Cutting a C₁₂H₁₂ hydrocarbon with one heptagon into fragments: lower bounds in the Hubbard model

The molecule is C₁₂H₁₂, with the SMILES C=CC=CC1=CC=CC(=C)C=C1. Its 12 carbons, numbered in that order, have one π orbital each, and the 12 bonds are 1–2–…–10, 11–12, 5–12 and 9–11. The Hamiltonian is H = −t Σ hᵢⱼ + U Σ nᵢ↑nᵢ↓, where hᵢⱼ = Σσ (c†ᵢσ cⱼσ + h.c.) hops along a bond. Here t = 1 and U = 6, so energies are in units of t.

We bound E₀, the lowest energy of this finite lattice model with 12 π electrons, using interacting pieces of at most seven atoms.

Bounds are rounded outwards (lower ones down, upper ones up). Gaps and percentages come from the printed numbers.

From above, the best determinant found, which breaks spin symmetry with |n↑ − n↓| up to 0.94, gives −3.591 and a Lanczos vector of spin 0 over 853,776 determinants gives E₀ ≤ −4.963, with a hopping energy of −9.09. For a lower bound, put xᵢ = nᵢ − 1 and qᵢ = xᵢ²/2. Since Σxᵢ = 0, the on-site terms equal 6Σqᵢ, and any multiple μΣxᵢ can be subtracted. If H is cut into pieces, E₀ is at least the sum of their lowest eigenvalues, each taken over all electron numbers N and spins S (Anderson's bound).

Start with the heptagons with linking pieces. A linking piece is a bond that those rings miss, with its neighbours if that makes at most six. Each term is shared equally among those of the five pieces that contain it. Here μ = 0.

piece | how many | N, S | energy ≥
−h₁₂ − (1/2)h₂₃ − (1/3)h₃₄ + 6q₁ + 3q₂ + 2(q₃ + q₄) | 1 | 4, 0 | −1.0691
−(1/2)(h₂₃ + h₄₅) − (1/3)h₃₄ + 3q₂ + 2(q₃ + q₄ + q₅) | 1 | 4, 0 | −0.8242
−(1/3)h₃₄ − (1/2)(h₄₅ + h₅₆ + h₅,₁₂) + 2(q₃ + q₄ + q₅) + 3(q₆ + q₁₂) | 1 | 5, 1/2 | −0.8856
−(1/2)(h₅₆ + h₅,₁₂ + h₈₉ + h₉,₁₁) − (h₆₇ + h₇₈ + h₁₁,₁₂) + 2q₅ + 3(q₆ + q₈ + q₉ + q₁₁ + q₁₂) + 6q₇ | 1 | 7, 1/2 | −2.7594
−(1/2)(h₈₉ + h₉,₁₁) − h₉,₁₀ + 3(q₈ + q₉ + q₁₁) + 6q₁₀ | 1 | 4, 1 | −0.9631

So E₀ ≥ −1.0691 − 0.8242 − 0.8856 − 2.7594 − 0.9631 = −6.5014. The pieces' ground states disagree: ⟨h₂₃⟩ is 0.49 in {1, 2, 3, 4} but 1.22 in {2, 3, 4, 5} (the trial state has 0.59), and ⟨q₁₁⟩ is 0.019 in {8, 9, 10, 11} but 0.109 in {5, 6, 7, 8, 9, 11, 12} (the trial state has 0.057). Moving a little of a term to the piece where it contributes the higher energy raises the sum.

The next table tunes the shares, then adds a free-electron piece that spans the whole graph (its minimum is −Σ|one-electron levels|), and then lets overlapping pieces trade terms Sᵢ·Sⱼ, xᵢxⱼ and longer hops that cancel in the sum. Each entry has its own tuned μ. A piece that lies inside a larger one is dropped.

pieces | how many | atoms in each | equal | tuned | free piece | trades | gap/hopping energy | seconds
bonds | 12 | 2 | −12.132 | −12.001 | −10.609 | −10.609 | 62% | 2.5
stars (an atom and its neighbours) | 10 | 3–4 | −7.241 | −6.032 | −6.032 | −5.953 | 11% | 3.2
connected triples | 14 | 3 | −7.759 | −6.665 | −6.665 | −6.596 | 18% | 5.1
heptagons with linking pieces | 5 | 4–7 | −6.502 | −5.321 | −5.321 | −5.251 | 3.2% | 120
connected sets of four | 17 | 4 | −7.446 | −5.766 | −5.766 | −5.559 | 6.6% | 16
bonds with all their neighbours | 10 | 4–5 | −6.939 | −5.595 | −5.595 | −5.459 | 5.5% | 14

For the heptagons with linking pieces, the three steps remove 77%, 0% and 5% of the equal shares' gap.

Here is a whole certificate on the heptagons with linking pieces, with the shares from the column “tuned” rounded. Here μ = 0. One piece is left with no terms. A piece's slack is its mean in the trial state less its bound.

piece | copies | N, S | energy ≥ | slack
−(h₁₂ + h₂₃) − 0.4h₃₄ + 6(q₁ + q₂) + 5.15q₃ − 0.3q₄ | 1 | 3, 1/2 or 5, 1/2 | −1.148 | 0.048
−0.6h₃₄ − h₄₅ − 0.45h₅₆ − 0.35h₅,₁₂ + 0.85q₃ + 6.3q₄ + 5.2q₅ + 0.6q₆ | 1 | 5, 1/2 | −1.075 | 0.166
−0.55(h₅₆ + h₉,₁₁) − 0.65h₅,₁₂ − (h₆₇ + h₇₈ + h₁₁,₁₂) − 0.5h₈₉ + 0.8q₅ + 5.4q₆ + 6(q₇ + q₁₁ + q₁₂) + 5.95q₈ + 0.05q₉ | 1 | 7, 1/2 | −2.258 | 0.104
−0.5h₈₉ − h₉,₁₀ − 0.45h₉,₁₁ + 0.05q₈ + 5.95q₉ + 6q₁₀ | 1 | 4, 1 | −0.857 | 0.057

So E₀ ≥ −1.148 − 1.075 − 2.258 − 0.857 = −5.338. The slacks add up to 0.375, which is this certificate's gap, and 44% of that lies in the piece on {3, 4, 5, 6, 12}. The best entry in the table of all the cuts gives −5.251 ≤ E₀ ≤ −4.963.